Anticommuting sets for a cluster–Ising model on an infinite decorated chain of three sites per cell

Each site has a spin ½ with Pauli matrices X, Y, Z, and a string is a product of these. H is the sum of h over all shifts of the site numbers by multiples of 3. Enclose the ground-state energy per cell, e₀, for
  (a) h = −3X₁Z₃ − 3Z₂X₅Z₆Z₈Z₉ − 3Z₂Z₄Z₅X₆ − 4Y₁Y₃ − 4Y₂Y₃ − 4Y₂Y₅ − 4Y₂Y₆
  (b) h = −X₁Z₃ − Z₂X₅Z₆Z₈Z₉ − Z₂Z₄Z₅X₆ − 2Z₁Z₃ − 2Z₂Z₃ − 2Z₂Z₅ − 2Z₂Z₆
  (c) h = −X₁Z₃ − 2Z₂X₅Z₆Z₈Z₉ − Z₂Z₄Z₅X₆ + Z₁Z₃ + Z₂Z₃ − 3Z₂Z₅ + Z₂Z₆

Bounds are rounded outwards (lower ones down, upper ones up). Percentages come from the rounded numbers as printed.

(a) Giving each term its own lowest eigenvalue, e₀ ≥ −25. After averaging the state over shifts, a string and its shifts have the same mean. These terms anticommute:
  X₁Z₃ with Y₂Y₃
  Z₂X₅Z₆Z₈Z₉ with Y₂Y₃, Y₄Y₆, Y₇Y₉, Y₈Y₁₁, Y₈Y₁₂
  Z₂Z₄Z₅X₆ with Y₂Y₃, Y₅Y₈, Y₅Y₉
  Y₂Y₅ with Z₅X₈Z₉Z₁₁Z₁₂, Z₅Z₇Z₈X₉
  Y₂Y₆ with X₄Z₆
A sum Σ aP of mutually anticommuting strings squares to Σ a², so it is at least −√(Σ a²). Splitting the terms into such groups,
  −3X₁Z₃ − 4Y₂Y₃ ≥ −√(9 + 16) = −5
  −3Z₂Z₄Z₅X₆ − 4Y₅Y₈ ≥ −√(9 + 16) = −5
  −3Z₂X₅Z₆Z₈Z₉ − 4Y₈Y₁₂ ≥ −√(9 + 16) = −5
  −4Y₁Y₃ ≥ −4
and e₀ ≥ −19.

Putting a = ⟨P⟩ gives Σ⟨P⟩² ≤ 1 on any such set. These inequalities can be added with weights, even where the sets overlap. The weighted sets
  1 × {X₁Z₃, Y₂Y₃}
  1 × {Z₂Z₄Z₅X₆, Y₂Y₃}
  3 × {Y₂Y₆, X₄Z₆}
  3 × {Z₂Z₄Z₅X₆, Y₅Y₈}
  1 × {Z₂X₅Z₆Z₈Z₉, Y₂Y₃}
  3 × {Z₂X₅Z₆Z₈Z₉, Y₄Y₆}
add up to 4⟨X₁Z₃⟩² + 4⟨Z₂X₅Z₆Z₈Z₉⟩² + 4⟨Z₂Z₄Z₅X₆⟩² + 3⟨Y₁Y₃⟩² + 3⟨Y₂Y₃⟩² + 3⟨Y₂Y₅⟩² + 3⟨Y₂Y₆⟩² ≤ 12. By Cauchy–Schwarz, with each squared coupling divided by its coefficient in that sum,
  ⟨h⟩² ≤ 12·(9/4 + 9/4 + 9/4 + 16/3 + 16/3 + 16/3 + 16/3) = 337,
so e₀ ≥ −√337 ≥ −18.3576.

For an upper bound, take these blocks side by side (unnormalized, with Z = 1 on ↑), repeated every three sites:
  3|↑↑⟩ + (1 + 3i)|↑↓⟩ + (1 + 3i)|↓↑⟩ − 3|↓↓⟩ on sites 1 and 3, with ⟨Y₃⟩ = 18/19, ⟨Z₃⟩ = 0, ⟨X₁Z₃⟩ = ⟨Z₁X₃⟩ = 6/19, ⟨Y₁Y₃⟩ = 1
  |↑⟩ + i|↓⟩ on site 2, with ⟨X₂⟩ = ⟨Z₂⟩ = 0, ⟨Y₂⟩ = 1
A term's mean is the product of its parts' means in the blocks. This gives ⟨h⟩ = −3·(6/19) − 4 − 4·(18/19) − 4 − 4·(18/19) = −314/19 ≤ −16.5263.

Hence −18.3576 ≤ e₀ ≤ −16.5263, a gap of 11% of the trial energy's depth below the spectrum's mean (at 0). A ring of 12 sites gives −17.098 (uncertified).

(b) Term by term, e₀ ≥ −11. These terms anticommute:
  X₁Z₃ with Z₁Z₃
  Z₂X₅Z₆Z₈Z₉ with Z₂Z₅, Z₅Z₆, Z₅Z₈, Z₅Z₉
  Z₂Z₄Z₅X₆ with Z₂Z₆, Z₄Z₆, Z₅Z₆
Grouping the terms,
  −X₁Z₃ − 2Z₁Z₃ ≥ −√(1 + 4) = −√5
  −2Z₂Z₅ − Z₂X₅Z₆Z₈Z₉ ≥ −√(4 + 1) = −√5
  −Z₂Z₄Z₅X₆ − 2Z₂Z₆ ≥ −√(1 + 4) = −√5
  −2Z₂Z₃ ≥ −2
and e₀ ≥ −2 − 3√5 ≥ −8.7083.

The weighted sets
  2 × {X₁Z₃, Z₁Z₃}
  2 × {Z₂Z₄Z₅X₆, Z₂Z₆}
  1 × {Z₂Z₄Z₅X₆, Z₅Z₆}
  2 × {Z₂X₅Z₆Z₈Z₉, Z₂Z₅}
  1 × {Z₂X₅Z₆Z₈Z₉, Z₅Z₆}
add up to 2⟨X₁Z₃⟩² + 3⟨Z₂X₅Z₆Z₈Z₉⟩² + 3⟨Z₂Z₄Z₅X₆⟩² + 2⟨Z₁Z₃⟩² + 2⟨Z₂Z₃⟩² + 2⟨Z₂Z₅⟩² + 2⟨Z₂Z₆⟩² ≤ 8. By Cauchy–Schwarz,
  ⟨h⟩² ≤ 8·(1/2 + 1/3 + 1/3 + 4/2 + 4/2 + 4/2 + 4/2) = 220/3,
so e₀ ≥ −8.5635.

For an upper bound, take the state, repeated every three sites:
  2|↓↑↓⟩ + |↓↓↑⟩ − 7|↓↓↓⟩ on sites 2, 4 and 6, with ⟨Z₂⟩ = −1, ⟨Z₆⟩ = −26/27, ⟨X₂Z₆⟩ = 0, ⟨Z₂Z₆⟩ = 26/27, ⟨X₄Z₆⟩ = 14/27, ⟨Z₄Z₆⟩ = 22/27, ⟨Z₂Z₄X₆⟩ = −7/27
This gives ⟨h⟩ = −14/27 − (−7/27)·(−1) − 2·(22/27) − 2·(−1)·(−26/27) − 2·(−1)·(−1) − 2·(26/27) = −223/27 ≤ −8.2592.

Hence −8.5635 ≤ e₀ ≤ −8.2592, a gap of 3.7% of the trial energy's depth below the spectrum's mean (at 0). A ring of 12 sites gives −8.388.

(c) Term by term, e₀ ≥ −10. Grouping the terms,
  −X₁Z₃ + Z₁Z₃ ≥ −√(1 + 1) = −√2
  −3Z₂Z₅ − 2Z₂X₅Z₆Z₈Z₉ ≥ −√(9 + 4) = −√13
  −Z₂Z₄Z₅X₆ + Z₂Z₆ ≥ −√(1 + 1) = −√2
  Z₂Z₃ ≥ −1
and e₀ ≥ −1 − 2√2 − √13 ≥ −7.4340.

The weighted sets
  4 × {X₁Z₃, Z₁Z₃}
  3 × {Z₂Z₄Z₅X₆, Z₂Z₆}
  2 × {Z₂Z₄Z₅X₆, Z₅Z₆}
  9 × {Z₂X₅Z₆Z₈Z₉, Z₂Z₅}
  1 × {Z₂X₅Z₆Z₈Z₉, Z₅Z₆}
add up to 4⟨X₁Z₃⟩² + 10⟨Z₂X₅Z₆Z₈Z₉⟩² + 5⟨Z₂Z₄Z₅X₆⟩² + 4⟨Z₁Z₃⟩² + 3⟨Z₂Z₃⟩² + 9⟨Z₂Z₅⟩² + 3⟨Z₂Z₆⟩² ≤ 19. By Cauchy–Schwarz,
  ⟨h⟩² ≤ 19·(1/4 + 4/10 + 1/5 + 1/4 + 1/3 + 9/9 + 1/3) = 1577/30,
so e₀ ≥ −7.2503.

For an upper bound, take the state, repeated every three sites:
  |↑↓↑⟩ + 3|↓↑↑⟩ + |↓↑↓⟩ + 7|↓↓↑⟩ − |↓↓↓⟩ on sites 2, 4 and 6, with ⟨Z₂⟩ = −59/61, ⟨Z₆⟩ = 57/61, ⟨X₂Z₆⟩ = 14/61, ⟨Z₂Z₆⟩ = −55/61, ⟨X₄Z₆⟩ = 44/61, ⟨Z₄Z₆⟩ = −41/61, ⟨Z₂Z₄X₆⟩ = −20/61
This gives ⟨h⟩ = −44/61 − 2·(−55/61)·(14/61)·(−59/61) − (−20/61)·(−59/61) − 41/61 + (−59/61)·(57/61) − 3·(−59/61)·(−59/61) − 55/61 ≤ −6.7227.

Hence −7.2503 ≤ e₀ ≤ −6.7227, a gap of 7.8% of the trial energy's depth below the spectrum's mean (at 0). A ring of 12 sites gives −6.863.